Ground-state phase diagram of the Blume–Capel model on the chain

The infinite chain has a site at every integer x, and R is the distance between two sites. Each site has a spin S = 0 or ±1, and H = Σ J SᵢSⱼ + Σ D Sᵢ², counting each pair once, with couplings labelled by symmetry class.

class | R² | example | pairs per site
1 | 1 | 0 to 1 | 1
3 | 9 | 0 to 3 | 1

Bound the ground-state energy per site, E₀, for all real J₁, J₃ and D.

With spatial averages Q = ⟨S²⟩ and C = ⟨SᵢSⱼ⟩, the energy per site is E = DQ + J₁C₁ + J₃C₃. An inequality that holds in every state of a small cluster can be averaged over all the cluster's symmetry images. That makes it a linear constraint on these moments in any configuration, periodic or not. Below, a, b, c, … are the values on a cluster's sites, in order, and brackets give the classes of their pairs.

On the pair a at 0, b at 3 [in class 3], the integer N = b−a has ⟨N⟩ = 0 and ⟨N²⟩ = 2Q − 2C₃, so N(N−1) ≥ 0 gives L₁ = Q − C₃ ≥ 0.
On the sites of L₁, a² + b² + 2ab ≥ 0 in all 3² states, so L₂ = Q + C₃ ≥ 0.
On the straight row a at −1, b at 0, c at 1, d at 2 [ab, bc, cd in class 1; ad in 3], a² + b² + c² + d² − ab + 2ad − 2bc − cd ≥ 0 in all 3⁴ states, so L₃ = 2Q − 2C₁ + C₃ ≥ 0.
On the sites of L₃, a² + b² + c² + d² + ab − 2ad + 2bc + cd ≥ 0 in all 3⁴ states, so L₄ = 2Q + 2C₁ − C₃ ≥ 0.
On the sites of L₃, −ab + ad − bc − cd ≥ −2 in all 3⁴ states, so L₅ = 2 − 3C₁ + C₃ ≥ 0.
On the sites of L₃, ab − ad + bc + cd ≥ −2 in all 3⁴ states, so L₆ = 2 + 3C₁ − C₃ ≥ 0.
On the sites of L₃, a² + d² − ab + 2ad − bc − cd ≥ −1 in all 3⁴ states, so L₇ = 1 + 2Q − 3C₁ + 2C₃ ≥ 0.
On the sites of L₃, a² + d² + ab − 2ad + bc + cd ≥ −1 in all 3⁴ states, so L₈ = 1 + 2Q + 3C₁ − 2C₃ ≥ 0.
On the sites of L₃, a² + 3b² + 3c² + d² − 3ab + 2ad − 4bc − 3cd ≥ 0 in all 3⁴ states, so L₉ = 4Q − 5C₁ + C₃ ≥ 0.
On the sites of L₃, a² + 3b² + 3c² + d² + 3ab − 2ad + 4bc + 3cd ≥ 0 in all 3⁴ states, so L₁₀ = 4Q + 5C₁ − C₃ ≥ 0.

These, with the obvious 1 − Q ≥ 0, enclose a polytope with 9 vertices. As E is linear, its least value at a vertex bounds E₀ from below.

vertex | k with Lₖ = 0 | Q | C₁ | C₃ | E
I | 1, 5, 9 | 1 | 1 | 1 | J₁ + J₃ + D
II | 1, 2, 3, 4, 9, 10 | 0 | 0 | 0 | 0
III | 2, 6, 10 | 1 | −1 | −1 | D − J₁ − J₃
IV | 1, 6, 8 | 1 | −1/3 | 1 | (3J₃ + 3D − J₁)/3
V | 1, 4, 8 | 2/3 | −1/3 | 2/3 | (2J₃ + 2D − J₁)/3
VI | 2, 5, 7 | 1 | 1/3 | −1 | (J₁ − 3J₃ + 3D)/3
VII | 2, 3, 7 | 2/3 | 1/3 | −2/3 | (J₁ − 2J₃ + 2D)/3
VIII | 3, 5, 7, 9 | 3/4 | 1/2 | −1/2 | (2J₁ − 2J₃ + 3D)/4
IX | 4, 6, 8, 10 | 3/4 | −1/2 | 1/2 | (2J₃ + 3D − 2J₁)/4

Periodic structures realize these:
I: S = −1 everywhere.
II: S = 0 everywhere.
III: S = −1 where x ≡ 0 mod 2; otherwise S = +1 (2-site cell).
IV: S = −1 where x ≡ 0 mod 3; otherwise S = +1 (3-site cell).
V: S = −1 where x ≡ 0 mod 3; S = +1 for 1; otherwise S = 0 (3-site cell).
VI: S = −1 where x ≡ 0, 1, 2 mod 6; otherwise S = +1 (6-site cell).
VII: S = −1 where x ≡ 0, 1 mod 6; S = +1 for 3, 4; otherwise S = 0 (6-site cell).
VIII: S = 0 where x ≡ 0, 4 mod 8; S = −1 for 1, 2, 3; otherwise S = +1 (8-site cell).
IX: S = 0 where x ≡ 0, 4 mod 8; S = −1 for 1, 3, 6; otherwise S = +1 (8-site cell).

As all 9 are realized, the bound is always exact. A realized vertex is a ground state wherever no adjacent vertex (in brackets) is lower, for example:
III: J₁ + J₃ ≥ D (II), J₁ + 3J₃ ≥ 0 (IV), J₁ ≥ 0 (VI), 2J₁ + 6J₃ ≥ D (IX).
IV: J₁ ≥ 0 (I), J₁ + 3J₃ ≤ 0 (III), J₃ + D ≤ 0 (V), 2J₁ + 6J₃ + 3D ≤ 0 (IX).
V: J₁ ≥ 2J₃ + 2D (II), J₃ + D ≥ 0 (IV), D ≥ 2J₁ + 2J₃ (IX).
VI: J₁ + 3J₃ ≥ 0 (I), J₁ ≤ 0 (III), J₃ ≥ D (VII), 2J₁ + 6J₃ ≥ 3D (VIII).
VII: 2J₃ ≥ J₁ + 2D (II), D ≥ J₃ (VI), 2J₁ + 2J₃ + D ≥ 0 (VIII).
VIII: 2J₁ + 6J₃ + D ≥ 0 (I), 2J₃ ≥ 2J₁ + 3D (II), 3D ≥ 2J₁ + 6J₃ (VI), 2J₁ + 2J₃ + D ≤ 0 (VII).
IX: 2J₁ ≥ 2J₃ + 3D (II), D ≥ 2J₁ + 6J₃ (III), 2J₁ + 6J₃ + 3D ≥ 0 (IV), 2J₁ + 2J₃ ≥ D (V).

The last table starts from the box in which each moment has its own range, and admits the Lₖ by cluster size. It counts the region's vertices and those that a structure realizes. The searches whose results were kept took 0.2 s.

inequalities | vertices | realized | relative volume
none | 8 | 2 | 3.96
up to 2 sites | 6 | 2 | 1.98
up to 4 sites | 9 | 9 | 1.00